Sharing out the kinetic energy in H₇⁶⁺ as a piece of the simple cubic lattice

Nuclei 1–7, each of charge 1, are fixed at (0,0,1), (0,1,1), (1,1,0), (1,1,1), (1,1,2), (2,1,1) and (2,2,1). An electron in ℝ³, at distances r₁, …, r₇ from them, has H = −½Δ − 1/r₁ − … − 1/r₇ in atomic units. How well do fragments of fewer than 7 nuclei bound its ground energy E from below?

Bounds are rounded outwards (lower ones down, upper ones up). Gaps, and the percentages of them closed, come from the printed bounds.

The point group C₂h makes the sites within {1,7}, {2,6} and {3,5} equivalent. The distances are
site | to 1 | to 2 | to 3 | to 4 | to 5 | to 6 | to 7
1 | 0 | 1 | 1.73 | 1.41 | 1.73 | 2.24 | 2.83
2 | 1 | 0 | 1.41 | 1 | 1.41 | 2 | 2.24
3 | 1.73 | 1.41 | 0 | 1 | 2 | 1.41 | 1.73
4 | 1.41 | 1 | 1 | 0 | 1 | 1 | 1.41

If H is an average of Hamiltonians with charges on fewer sites, E is at least the average of their ground energies, since H's ground state is a trial state for each of these fragments. If each fragment's weight is shared among its images under C₂h, it's enough to match the total charges 2 on {1,7}, 2 on {2,6}, 2 on {3,5} and 1 on {4}. Single atoms do best with charge 7 each and the weights 2/7, 2/7, 2/7 and 1/7, which gives E ≥ −24.5. For more sites, a search with linear programs picks weights, and charges in steps of 0.5. Beyond pairs it skips some sets of sites, favouring the most spread out. Pairs are certified in spheroidal coordinates, larger fragments by Birman–Schwinger.

With nearest-neighbour pairs:
−½Δ − 4/r₁ − 4/r₂ (sites 1 apart) ≥ −12.74, weight 1/2
−½Δ − 4/r₃ − 2/r₄ (sites 1 apart) ≥ −10.05, weight 1/2
The charges add up: (1/2)(4) = 2 on {1,7}; (1/2)(4) = 2 on {2,6}; (1/2)(4) = 2 on {3,5}; (1/2)(2) = 1 on {4}. So E ≥ −(1/2)(12.74) − (1/2)(10.05) ≥ −11.40.

With all pairs:
−½Δ − 3.5/r₁ − 3.5/r₄ (sites 1.41 apart) ≥ −8.91, weight 2/7
−½Δ − 3.5/r₁ − 3.5/r₇ (sites 2.83 apart) ≥ −7.38, weight 1/7
−½Δ − 3.5/r₂ − 3.5/r₆ (sites 2 apart) ≥ −7.95, weight 2/7
−½Δ − 3.5/r₃ − 3.5/r₅ (sites 2 apart) ≥ −7.95, weight 2/7
The charges add up: (2/7)(3.5) + (1/7)(7) = 2 on {1,7}; (2/7)(7) = 2 on {2,6}; (2/7)(7) = 2 on {3,5}; (2/7)(3.5) = 1 on {4}. So E ≥ −(2/7)(8.91) − (1/7)(7.38) − (2/7)(7.95) − (2/7)(7.95) ≥ −8.15.

With triples:
−½Δ − 2.5/r₁ − 2/r₄ − 2.5/r₇ (sites 1.41, 2.83, 1.41 apart) ≥ −5.90, weight 2/5
−½Δ − 2/r₂ − 2.5/r₃ − 2.5/r₅ (sites 1.41, 1.41, 2 apart) ≥ −6.28, weight 1/3
−½Δ − 2.5/r₂ − 2/r₃ − 2.5/r₆ (sites 1.41, 2, 1.41 apart) ≥ −6.28, weight 1/6
−½Δ − 2.5/r₂ − 2/r₄ − 2.5/r₆ (sites 1, 2, 1 apart) ≥ −7.30, weight 1/10
The charges add up: (2/5)(5) = 2 on {1,7}; (1/3)(2) + (1/6)(5) + (1/10)(5) = 2 on {2,6}; (1/3)(5) + (1/6)(2) = 2 on {3,5}; (2/5)(2) + (1/10)(2) = 1 on {4}. So E ≥ −(2/5)(5.90) − (1/3)(6.28) − (1/6)(6.28) − (1/10)(7.30) ≥ −6.23.

With quadruples:
−½Δ − 1.5/r₁ − 1/r₂ − 1.5/r₄ − 2/r₇ (sites 1, 1.41, 2.83, 1, 2.24, 1.41 apart) ≥ −4.71, weight 1/7
−½Δ − 1.5/r₁ − 1/r₂ − 2/r₄ − 2/r₇ ≥ −5.57, weight 1/7
−½Δ − 1.5/r₁ − 1/r₃ − 1.5/r₄ − 1.5/r₇ (sites 1.73, 1.41, 2.83, 1, 1.73, 1.41 apart) ≥ −4.26, weight 1/7
−½Δ − 2/r₁ − 1/r₃ − 2/r₄ − 2/r₇ ≥ −5.92, weight 1/7
−½Δ − 2/r₂ − 2/r₃ − 2/r₅ − 2/r₆ (sites 1.41, 1.41, 2, 2, 1.41, 1.41 apart) ≥ −6.67, weight 3/7
The charges add up: (1/7)(3.5) + (1/7)(3.5) + (1/7)(3) + (1/7)(4) = 2 on {1,7}; (1/7)(1) + (1/7)(1) + (3/7)(4) = 2 on {2,6}; (1/7)(1) + (1/7)(1) + (3/7)(4) = 2 on {3,5}; (1/7)(1.5) + (1/7)(2) + (1/7)(1.5) + (1/7)(2) = 1 on {4}. So E ≥ −(1/7)(4.71) − (1/7)(5.57) − (1/7)(4.26) − (1/7)(5.92) − (3/7)(6.67) ≥ −5.79.

All 7 nuclei together, with 12 Sturmian shells each, give −5.4716 ≤ E ≤ −5.4677 in 2.3 s. Gaps are measured from −5.4677.
fragments | site sets tried | lower | gap/(−E) | previous gap closed | added time
atoms | 4 | −24.5 | 348% | – | –
nearest-neighbour pairs | 3 | −11.40 | 108% | 69% | 0.3 s
all pairs | 10 | −8.15 | 49% | 55% | 0.4 s
triples | 12 | −6.23 | 14% | 72% | 10 s
quadruples | 9 | −5.79 | 5.9% | 58% | 22 s

By weight, the chosen pairs are 1.95 apart, against 1.56 over all 21 pairs. Searching again without one pair and its equivalents takes −8.15 to −8.58 for {3,5}, −8.49 for {1,4}, −8.34 for {2,6} and −8.17 for {1,7}. The pair bound lets each fragment choose its own state, with these uncertified moments:
state | ⟨−½Δ⟩ | ⟨1/r⟩ at 1,7 | ⟨1/r⟩ at 2,6 | ⟨1/r⟩ at 3,5 | ⟨1/r⟩ at 4
{1,4}, charges 3.5, 3.5 | 5.40 | 2.04 | – | – | 2.04
{1,7}, charges 3.5, 3.5 | 6.08 | 1.92 | – | – | –
{2,6}, charges 3.5, 3.5 | 5.82 | – | 1.97 | – | –
{3,5}, charges 3.5, 3.5 | 5.82 | – | – | 1.97 | –
all 7 | 1.4 | 0.725 | 0.984 | 0.945 | 1.55
On average they pay 5.74 of kinetic energy for 13.9 of attraction, where the real state pays 1.4 for 6.9.

The nuclei repel by at least 14.80, so the −11.40 from nearest-neighbour pairs, unlike the atoms' bound, puts this geometry above −0.5, the energy of hydrogen and 6 distant bare nuclei.